A rational local energy for a Coulomb-plus-linear potential in three dimensions

(a) A particle in three dimensions has H = −∇² + V with V = r − 2/r (ħ²/2m = 1). E₀ is its lowest energy with angular momentum ℓ = 3. Bound E₀ by Barta's inequality, with a polynomial factor in the positive function, and by a trial state.
(b) As in (a), with V = 4r − 2/r.

Bounds are rounded outwards (lower ones down, upper ones up). Gaps and percentages come from the rounded numbers as printed.

(a) Writing ψ = r³Yf(r), with Y a spherical harmonic, makes f a radial function in 9 dimensions, with ∇²f = f″ + 8f′/r and weight r⁸.

If f > 0 and U = Hf/f, the energy of any gf is ∫f²(g′² + Ug²) with the same weight, so E₀ ≥ inf U.

Take f = φ = e^(−3r/2). Then
  f′/φ = −3/2
  ∇²f/φ = 9/4 − 12/r
  U = r − 9/4 + 10/r
  r(U − 309/76) = r² − 120r/19 + 10 = (r − 60/19)² + 10/361 ≥ 0
so E₀ ≥ 309/76 > 4.065.

Take f = (1 + r)φ with φ = e^(−3r/2). Then
  f′/φ = −3r/2 − 1/2
  ∇²f/φ = 9r/4 − 51/4 − 4/r
  U = (r² − 5r/4 + 43/4 + 2/r)/(1 + r)
  r(r + 1)(U − 33/8) = r³ − 43r²/8 + 53r/8 + 2 = r(r − 11/4)² + (1/8)(r − 4)² + r/16 ≥ 0
so E₀ ≥ 33/8 = 4.125.

Take f = (1 − r + 3r²/4)φ with φ = e^(−25r/12). It is positive, as 3r²/4 − r + 1 = (1/4)(r − 2)² + r²/2. Then
  f′/φ = −25r²/16 + 43r/12 − 37/12
  ∇²f/φ = 625r²/192 − 3325r/144 + 5569/144 − 74/(3r)
  U = (3r³/4 − 817r²/192 + 3253r/144 − 5281/144 + 68/(3r))/(1 − r + 3r²/4)
  r(3r² − 4r + 4)(U − 69/16) = 3r⁴ − 719r³/24 + 1937r²/18 − 2951r/18 + 272/3 = 3(r² − 719r/144 + 16/3)² + (625/768)(r − 64/25)² + 19r²/3456 ≥ 0
so E₀ ≥ 69/16 > 4.312.

Upper bound. The mean energy of any trial state is at least E₀. The state f = e^(−a²r²/2) has ⟨rⁿ⁺²⟩/⟨rⁿ⟩ = (n + 9)/(2a²) and ⟨r⟩ = 128/(35√π·a), and kinetic energy 9a²/2. So ⟨H⟩ = 9a²/2 + 128/(35√π·a) − 64a/(35√π), which has a minimum near a = 0.653, and a = 2/3 gives E₀ ≤ 2 + 192/(35√π) − 128/(105√π) = 2 + 64/(15√π) < 4.408.

A more flexible state does better. Take f = (1 − r/8)φ with φ = r² e^(−11r/6), so that f′/φ = 11r/48 − 53/24 + 2/r. Averaging over the normalized φ², ⟨rⁿ⁺¹⟩/⟨rⁿ⟩ = 3(n + 13)/11, so ⟨1/r²⟩ = 11/108, ⟨1/r⟩ = 11/36, ⟨r⟩ = 39/11, ⟨r²⟩ = 1638/121 and ⟨r³⟩ = 73710/1331. Then
  norm = ⟨r²/64 − r/4 + 1⟩ = 819/3872 − 39/44 + 1 = 1259/3872
  kinetic = ⟨121r²/2304 − 583r/576 + 3337/576 − 53/(6r) + 4/r²⟩ = 91/128 − 689/192 + 3337/576 − 583/216 + 11/27 = 719/1152
  potential = ⟨r³/64 − r²/4 + 31r/32 + 1/2 − 2/r⟩ = 36855/42592 − 819/242 + 1209/352 + 1/2 − 11/18 = 38551/47916
and E₀ ≤ (719/1152 + 38551/47916)/(1259/3872) < 4.394.

So 4.312 ≤ E₀ ≤ 4.394, a gap of 4.3% of the kinetic energy (1.92). Numerically (uncertified) E₀ ≈ 4.3911. On the same scale the lower bounds 4.065, 4.125 and 4.312 miss it by 17%, 14% and 4.1%, and the upper bounds 4.408 and 4.394 by 0.88% and 0.15%.

(b) Take f = φ = e^(−2r). Then
  f′/φ = −2
  ∇²f/φ = 4 − 16/r
  U = 4r − 4 + 14/r
  r(U − 164/15) = 4r² − 224r/15 + 14 = 4(r − 28/15)² + 14/225 ≥ 0
so E₀ ≥ 164/15 > 10.9333.

Take f = (1 − 7r/4 + 2r²)φ with φ = e^(−13r/4). It is positive, as 2r² − 7r/4 + 1 = 2(r − 7/16)² + 79/128. Then
  f′/φ = −13r²/2 + 155r/16 − 5
  ∇²f/φ = 169r²/8 − 6175r/64 + 1655/16 − 40/r
  U = (8r³ − 225r²/8 + 6175r/64 − 1599/16 + 38/r)/(1 − 7r/4 + 2r²)
  r(8r² − 7r + 4)(U − 23/2) = 32r⁴ − 409r³/2 + 7463r²/16 − 1783r/4 + 152 = 32(r² − 409r/128 + 13/6)² + (r − 4/3)² + 77r²/1536 ≥ 0
so E₀ ≥ 23/2 = 11.5.

Upper bound. The state f = e^(−a²r²/2) has ⟨rⁿ⁺²⟩/⟨rⁿ⟩ = (n + 9)/(2a²) and ⟨r⟩ = 128/(35√π·a), and kinetic energy 9a²/2. So ⟨H⟩ = 9a²/2 + 512/(35√π·a) − 64a/(35√π), which has a minimum near a = 1.01, and a = 1 gives E₀ ≤ 9/2 + 512/(35√π) − 64/(35√π) = 9/2 + 64/(5√π) < 11.7217.

A more flexible state does better. Take f = (1 − r/5)φ with φ = r² e^(−14r/5), so that f′/φ = 14r/25 − 17/5 + 2/r. Averaging over the normalized φ², ⟨rⁿ⁺¹⟩/⟨rⁿ⟩ = 5(n + 13)/28, so ⟨1/r²⟩ = 196/825, ⟨1/r⟩ = 7/15, ⟨r⟩ = 65/28, ⟨r²⟩ = 325/56 and ⟨r³⟩ = 24375/1568. Then
  norm = ⟨r²/25 − 2r/5 + 1⟩ = 13/56 − 13/14 + 1 = 17/56
  kinetic = ⟨196r²/625 − 476r/125 + 69/5 − 68/(5r) + 4/r²⟩ = 91/50 − 221/25 + 69/5 − 476/75 + 784/825 = 761/550
  potential = ⟨4r³/25 − 8r²/5 + 98r/25 + 4/5 − 2/r⟩ = 975/392 − 65/7 + 91/10 + 4/5 − 14/15 = 12749/5880
and E₀ ≤ (761/550 + 12749/5880)/(17/56) < 11.7002.

So 11.5000 ≤ E₀ ≤ 11.7002, a gap of 4.4% of the kinetic energy (4.60). Numerically (uncertified) E₀ ≈ 11.69369. On the same scale the lower bounds 10.9333 and 11.5000 miss it by 17% and 4.2%, and the upper bounds 11.7217 and 11.7002 by 0.61% and 0.14%.